The saturation field of a Heisenberg magnet on an infinite comb

Site i has spin sᵢ and spin vector Sᵢ (ħ = 1). H is the sum of h over all shifts of the site numbers by multiples of 2. When −BΣᵢ Sᵢᶻ is added, the fully polarized state is a ground state exactly when B ≥ B*. Enclose B* for
  (a) h = 2S₁·S₂ + S₁·S₃, with all spins 3/2
  (b) h = S₁·S₂ + S₁·S₃, with spin 1/2 on site 1; 1 on site 2
  (c) h = S₁·S₂ + 3S₁·S₃, with all spins 1/2
  (d) h = S₁·S₂ + 2S₁·S₃, with spin 3/2 on site 1; 2 on site 2

Bounds are rounded outwards (lower ones down, upper ones up). Percentages come from the rounded numbers as printed.

(a) Put nᵢ = sᵢ − Sᵢᶻ ≥ 0 and let J be the couplings. Counted from the polarized state, the energy is Σ Jnᵢnⱼ + Σ (B − Σⱼ Jsⱼ)nᵢ plus the transverse exchange. With |A|² = A†A, that exchange is the cross part of W/2, where
  W = (4/7)|S₁⁺ + 2S₂⁺|² + (2/7)|S₁⁺ + 3S₂⁺|² + |S₁⁺ + S₃⁺|² + translates.
The rest of W is Σ κᵢSᵢ⁻Sᵢ⁺, and Sᵢ⁻Sᵢ⁺ = nᵢ(2sᵢ + 1 − nᵢ) ≤ 2sᵢnᵢ. Both W and Σ Jnᵢnⱼ are nonnegative and can be dropped. So no number of flips lowers the energy once B ≥ Σⱼ Jsⱼ + κᵢsᵢ at every site:
site | Σⱼ Jsⱼ | κᵢ | field
1 | 6 | 4/7 + 2/7 + 1 + 1 = 20/7 | 72/7
2 | 3 | 16/7 + 18/7 = 34/7 | 72/7
So B* ≤ 72/7.

One magnon, made by Σ uᵢSᵢ⁻, lowers the energy if B < Σ Jsᵢsⱼ(uᵢ − uⱼ)²/Σ sᵢuᵢ². With u = (5, −2), changing sign from cell to cell,
  B* ≥ [(9/2)·7² + (9/4)·10²]/[(3/2)·5² + (3/2)·2²] = 297/29 ≥ 10.2413.

Hence 10.2413 ≤ B* ≤ 10.2858, a gap of 0.43% of the lower bound.

(b) Now
  W = (2/13)|S₁⁺ + 2S₂⁺|² + (3/13)|S₁⁺ + 3S₂⁺|² + |S₁⁺ + S₃⁺|² + translates.
It is enough that B reach these fields:
site | Σⱼ Jsⱼ | κᵢ | field
1 | 2 | 2/13 + 3/13 + 1 + 1 = 31/13 | 83/26
2 | 1/2 | 8/13 + 27/13 = 35/13 | 83/26
So B* ≤ 83/26.

With u = (5, −1), changing sign from cell to cell,
  B* ≥ [(1/2)·6² + (1/4)·10²]/[(1/2)·5² + 1²] = 86/27 ≥ 3.1851.

Hence 3.1851 ≤ B* ≤ 3.1924, a gap of 0.23% of the lower bound.

(c) Now
  W = (1/4)|S₁⁺ + 4S₂⁺|² + 3|S₁⁺ + S₃⁺|² + translates.
It is enough that B reach these fields:
site | Σⱼ Jsⱼ | κᵢ | field
1 | 7/2 | 1/4 + 3 + 3 = 25/4 | 53/8
2 | 1/2 | 4 | 5/2
So B* ≤ 53/8.

With u = (8, −1), changing sign from cell to cell,
  B* ≥ [(1/4)·9² + (3/4)·16²]/[(1/2)·8² + (1/2)·1²] = 849/130 ≥ 6.5307.

Hence 6.5307 ≤ B* ≤ 6.625, a gap of 1.4% of the lower bound.

(d) Now
  W = (1/4)|S₁⁺ + 4S₂⁺|² + 2|S₁⁺ + S₃⁺|² + translates.
It is enough that B reach these fields:
site | Σⱼ Jsⱼ | κᵢ | field
1 | 8 | 1/4 + 2 + 2 = 17/4 | 115/8
2 | 3/2 | 4 | 19/2
So B* ≤ 115/8.

With u = (7, −1), changing sign from cell to cell,
  B* ≥ [3·8² + (9/2)·14²]/[(3/2)·7² + 2·1²] = 2148/151 ≥ 14.2251.

Hence 14.2251 ≤ B* ≤ 14.375, a gap of 1.1% of the lower bound.